Closed-form bounds for a C₂₄H₁₈ hydrocarbon with four hexagons in the Hubbard model

The molecule is C₂₄H₁₈, with the SMILES C=Cc1ccccc1C=Cc1ccc2c(ccc3ccccc32)c1. Its 24 carbons, numbered in that order, have one π orbital each, and the 27 bonds are 1–2–…–23, 3–8, 11–24, 14–23, 15–24 and 18–23. The Hamiltonian is H = −t Σ hᵢⱼ + U Σ nᵢ↑nᵢ↓, where hᵢⱼ = Σσ (c†ᵢσ cⱼσ + h.c.) hops along a bond. Here t = 1 and U = 6, so energies are in units of t.

We bracket E₀, the lowest energy of this finite lattice model with 24 π electrons, from the bond graph and its spectrum. Working figures are rounded, while bounds come from interval arithmetic.

Bounds are rounded outwards (lower ones down, upper ones up), and working figures to the nearest. Gaps and percentages come from the printed bounds.

The graph is bipartite, with the 12 atoms 1, 3, 5, 7, 9, 11, 13, 15, 17, 19, 21 and 23 on one sublattice and 12 on the other, so by Lieb's theorem the ground state has spin 0. Its adjacency matrix A has no zero eigenvalues, and the eigenvalues are ±x, where y = x² solves y¹² − 27y¹¹ + 314y¹⁰ − … + 100 = 0. So x = 2.45337, 2.26207, 2.03503, 1.64008, 1.47143, 1.41421, 1.27190, 1.14901, 0.91238, 0.73362, 0.60658 and 0.43725. Dropping the repulsion gives E₀ ≥ −2Σx ≥ −32.774.

At half filling the repulsion equals 3Σ(nᵢ − 1)². Give each atom all of its repulsion and half of each hop. Its d neighbours act as one orbital with hopping √d/2, so that star's lowest energy is 1.5 − √(2.25 + d). With one of degree 1, 16 of degree 2 and seven of degree 3, E₀ ≥ −0.3028 − 16×0.5616 − 7×0.7913 = −14.8275.

Langer and Mattis's bound splits H − 36 by spin, into two copies of Tσ + 1.5Σsᵢ(nᵢσ − ½), where Tσ is one spin's hopping and sᵢ = 2nᵢ,−σ − 1 = ±1 is conserved. With s the diagonal matrix of those signs, each is at least −½tr√(A² + 2.25 − 1.5(As + sA)). Changing sign on one sublattice reverses only the last term, so by concavity it can be dropped:
E₀ ≥ 36 − tr√(A² + 2.25) ≈ 36 − 2(2.8756 + 2.7142 + 2.5281 + 2.2226 + 2.1012 + 2.0616 + 1.9667 + 1.8895 + 1.7557 + 1.6698 + 1.6180 + 1.5624) = −13.9308, and the certified bound is E₀ ≥ −13.931.

Counting closed walks avoids the eigenvalues. From tr A² = 54, Jensen's inequality gives E₀ ≥ 36 − 24√(9/4 + 2.25) ≥ −14.912. The graph has 27 bonds, 37 two-bond paths, 51 three-bond paths, seven three-armed stars and four 6-cycles, so tr A⁴ = 2×27 + 4×37 = 202 and tr A⁶ = 2×27 + 12×37 + 6×51 + 12×7 + 12×4 = 936. The Gauss rule with these moments of y = x² has nodes at the roots of 483y² − 2889y + 2435, 1.01514 and 4.96623, with weights 16.49911 and 7.50089. It can only overestimate √(y + 2.25), whose fourth derivative is negative, so E₀ ≥ −13.964, which recovers 97% of the 0.981 that Jensen lost.

For upper bounds, let the two spins fill the negative levels of −A with opposite staggered potentials ±Δ. At Δ = 2.6, with ω = √(x² + Δ²), each eigenvalue ±x contributes −x²/ω to the hopping energy and Δ/ω to the total staggered moment.

x | eigenvalues | ω | x²/ω | Δ/ω
2.45337 | 2 | 3.57478 | 1.68375 | 0.72732
2.26207 | 2 | 3.44630 | 1.48477 | 0.75443
2.03503 | 2 | 3.30172 | 1.25430 | 0.78747
1.64008 | 2 | 3.07406 | 0.87502 | 0.84579
1.47143 | 2 | 2.98749 | 0.72472 | 0.87030
1.41421 | 2 | 2.95973 | 0.67573 | 0.87846
1.27190 | 2 | 2.89443 | 0.55891 | 0.89828
1.14901 | 2 | 2.84257 | 0.46445 | 0.91467
0.91238 | 2 | 2.75544 | 0.30211 | 0.94359
0.73362 | 2 | 2.70152 | 0.19922 | 0.96242
0.60658 | 2 | 2.66982 | 0.13781 | 0.97385
0.43725 | 2 | 2.63651 | 0.07252 | 0.98615

The hopping energy is −16.86662, and the moment per atom is m = 0.878561. Each atom's double occupancy is (1 − mᵢ²)/4, and uneven moments only lower the total, so this spin-density wave's repulsion is at most 36(1 − m²) ≈ 8.21270, and E₀ ≤ −8.653. A self-consistent unrestricted determinant reaches −8.676, with |n↑ − n↓| = 0.94 (1), 0.89 (2, 4, 5, 6, 7, 9, 10, 12, 13, 16, 17, 19, 20, 21, 22, 24) and 0.84 (3, 8, 11, 14, 15, 18, 23) on the atoms in brackets.

A product of singlets puts the six-electron ground state on the hexagons {3, 4, 5, 6, 7, 8}, {11, 12, 13, 14, 15, 24} and {18, 19, 20, 21, 22, 23} (at most −2.6485 each) and the two-electron one on 1–2, 9–10 and 16–17 (3 − √13 = −0.6056 each). The other six bonds average to zero, so E₀ ≤ −9.762.

With the product of singlets, −13.931 ≤ E₀ ≤ −9.762, a gap of 43% of that state's binding energy from separate atoms. Redoing the closed-form constructions at other U, with Δ retuned (to 0, the free determinant, for U ≤ 2), gives:

U | E₀ ≥ | ≤ spin-density wave | ≤ product of singlets | gap to the best of these
0.5 | −29.951 | −29.773 | −27.122 | 0.60%
1 | −27.466 | −26.773 | −24.487 | 2.6%
2 | −23.366 | −20.773 | −19.936 | 12%
4 | −17.637 | −12.430 | −13.491 | 31%
8 | −11.399 | −6.599 | −7.560 | 51%
16 | −6.404 | −3.355 | −3.919 | 63%